Consistent marginals for the spin-(1, ½) XXZ chain with a field along z

Each cell n ∈ ℤ has spins aₙ and bₙ of lengths 1 and ½ (ħ = 1), and

H = Σₙ [−(aˣₙbˣₙ + aʸₙbʸₙ) − (bˣₙaˣₙ₊₁ + bʸₙaʸₙ₊₁) + 0.5 (aᶻₙbᶻₙ + bᶻₙaᶻₙ₊₁) − 0.5 (aᶻₙ + bᶻₙ)].

Bound the ground-state energy per cell, e, by requiring a cluster's density matrix to look translation invariant.

Gaps and percentages come from the printed, rounded numbers, unless stated otherwise.

On the consecutive sites a₁, b₁, a₂, b₂ (written a₁…b₂), sharing each term equally among its copies gives

K = −(1/2) (aˣ₁bˣ₁ + aʸ₁bʸ₁ + aˣ₂bˣ₂ + aʸ₂bʸ₂) − (bˣ₁aˣ₂ + bʸ₁aʸ₂) + (1/4) (aᶻ₁bᶻ₁ + aᶻ₂bᶻ₂) + (1/2) bᶻ₁aᶻ₂ − (1/4) (aᶻ₁ + aᶻ₂ + bᶻ₁ + bᶻ₂),

whose translates add up to H. The lowest sectors of K begin at −1.419 for total Sᶻ = 0 (10 states), −1.6173 for 1 (8) and −1.396 for 2 (4). So e ≥ −1.618 (bounds are verified and rounded outwards). Averaged over translations, the true state has the same reduced density matrix (marginal) on a₁b₁ and a₂b₂, and minimizing ⟨K⟩ under that condition raises the bound to −1.508. To see what matters, each row below requires one more operator to have the same mean on all its copies in the cluster. Each was picked for its gain and simplicity, from up to 13 tried at that step.

operator | copies' means in the previous optimal density matrix | e ≥ | part of the full gain so far | lost if only this row is dropped (from unrounded values)
aᶻₙ | 0.87, 0.22 | −1.518 | 91% | 3%
aˣₙbˣₙ + aʸₙbʸₙ | 0.515, 0.565 | −1.516 | 93% | 6%
bᶻₙ | −0.08, 0.04 | −1.509 | 99% | 6%

The multipliers of these conditions add terms that cancel between translates. Rounded, they give the certificate

K′ = −(aˣ₁bˣ₁ + aʸ₁bʸ₁) − (bˣ₁aˣ₂ + bʸ₁aʸ₂) + 0.25 aᶻ₁bᶻ₁ + 0.25 aᶻ₂bᶻ₂ + 0.5 bᶻ₁aᶻ₂ − 0.2 aᶻ₁ − 0.3 aᶻ₂ − 0.3 bᶻ₁ − 0.2 bᶻ₂.

On |1, ½, 0, −½⟩, |1, ½, −1, ½⟩, |1, −½, 1, −½⟩, |1, −½, 0, ½⟩, |0, ½, 1, −½⟩, |0, ½, 0, ½⟩, |0, −½, 1, ½⟩, |−1, ½, 1, ½⟩ the matrix is [[−0.125, 0, −0.5√2, 0, 0, 0, 0, 0], [0, −0.4, 0, −0.5√2, 0, 0, 0, 0], [−0.5√2, 0, −0.75, 0, −0.5√2, 0, 0, 0], [0, −0.5√2, 0, −0.275, 0, −0.5√2, 0, 0], [0, 0, −0.5√2, 0, −0.225, 0, 0, 0], [0, 0, 0, −0.5√2, 0, −0.25, −0.5√2, 0], [0, 0, 0, 0, 0, −0.5√2, −0.375, −0.5√2], [0, 0, 0, 0, 0, 0, −0.5√2, −0.1]]. The lowest sectors of K′ begin at −1.408 for total Sᶻ = 0, −1.516 for 1 and −1.502 for 2. So e ≥ −1.516. The last row's −1.509 uses the multipliers before rounding, and the full −1.508 uses all the conditions, in separate certificates.

On a₁…a₃, equal shares give −1.5000, and equal marginals on a₁b₁a₂ and a₂b₂a₃ give −1.4607.

operator | copies' means in the previous optimal density matrix | e ≥ | part of the full gain so far | lost if only this row is dropped (from unrounded values)
aᶻₙ | 0.80, 0.63, 0.80 | −1.4883 | 30% | 99%
aˣₙbˣₙ + aʸₙbʸₙ | 0.55, 0.41 | −1.4642 | 91% | 8%
bˣₙaˣₙ₊₁ + bʸₙaʸₙ₊₁ | 0.491, 0.531 | −1.4610 | 99% | 8%

Rounded, the multipliers of these conditions give

K″ = −0.34 (aˣ₁bˣ₁ + aʸ₁bʸ₁) − 0.66 (aˣ₂bˣ₂ + aʸ₂bʸ₂) − 0.66 (bˣ₁aˣ₂ + bʸ₁aʸ₂) − 0.34 (bˣ₂aˣ₃ + bʸ₂aʸ₃) + 0.25 aᶻ₁bᶻ₁ + 0.25 aᶻ₂bᶻ₂ + 0.25 bᶻ₁aᶻ₂ + 0.25 bᶻ₂aᶻ₃ − 0.04 aᶻ₁ − 0.42 aᶻ₂ − 0.04 aᶻ₃ − 0.25 bᶻ₁ − 0.25 bᶻ₂.

The lowest sectors of K″ begin at −1.416 for total Sᶻ = 0, −1.4611 for 1 and −1.4609 for 2. So e ≥ −1.4611. The last row's −1.4610 uses the multipliers before rounding, and the full −1.4607 uses all the conditions, in separate certificates.

Matrix-product states of bond dimension χ give e ≤ −1.419 (χ = 2), −1.436 (χ = 4) and −1.4375 (χ = 8 to 32). The best product state found has −1.1185, so the correlation energy is about 0.3190. The table's three lower bounds impose no condition, equal means for the terms of H, and equal marginals. The gap from the third to −1.4375 is given relative to the correlation energy.

best cluster tried of each length | states | no condition | terms of H | marginals | gap | time
a₁b₁a₂ | 18 | −1.531 | −1.531 | −1.531 | 29% | 0.03 s
a₁…b₂ | 36 | −1.618 | −1.508 | −1.508 | 22% | 0.04 s
a₁…a₃ | 108 | −1.5000 | −1.461 | −1.4607 | 7.3% | 0.06 s
a₁…b₃ | 216 | −1.546 | −1.4607 | −1.460 | 7.1% | 0.1 s
a₁…a₄ | 648 | −1.485 | −1.449 | −1.4466 | 2.9% | 1 s

Hence −1.4466 ≤ e ≤ −1.4375. The lower bound comes from the marginals on a₁…a₄, by a separate certificate that is not printed. On a₁…a₄, operators outside H close 21% of the gap left at −1.449.

uncertified mean | optimum on 4 spins | on 7 | trial state
aˣₙbˣₙ + aʸₙbʸₙ | 0.536 | 0.502 | 0.492
bˣₙaˣₙ₊₁ + bʸₙaʸₙ₊₁ | 0.536 | 0.502 | 0.492
aᶻₙbᶻₙ | −0.186 | −0.192 | −0.203
bᶻₙaᶻₙ₊₁ | −0.186 | −0.192 | −0.203
aᶻₙ | 0.585 | 0.604 | 0.619
bᶻₙ | −0.085 | −0.104 | −0.119

The optimum has entropy under 0.01 bits on a₁…b₂ but 1.27 on a₁b₁, a drop that no translation-invariant state can have. On a₁…a₄ the drop is 0.47 bits.

With coefficient g on O = aᶻₙ + bᶻₙ, equal marginals within a₁…b₃ and freshly optimized trial states with χ ≤ 16 give:

g | e ≥ | e ≤ | product state | gap | ⟨O⟩ at the optimum | in the trial state
−0.25 | −1.348 | −1.326 | −1.031 | 7.5% | 0.201 | 0.307
−0.5 | −1.460 | −1.4375 | −1.1185 | 7.1% | 0.500 | 0.500
−0.75 | −1.585 | −1.562 | −1.254 | 7.5% | 0.500 | 0.500
−1 | −1.710 | −1.687 | −1.431 | 9.0% | 0.500 | 0.500
−1.5 | −2.076 | −2.039 | −1.896 | 26% | 0.833 | 0.854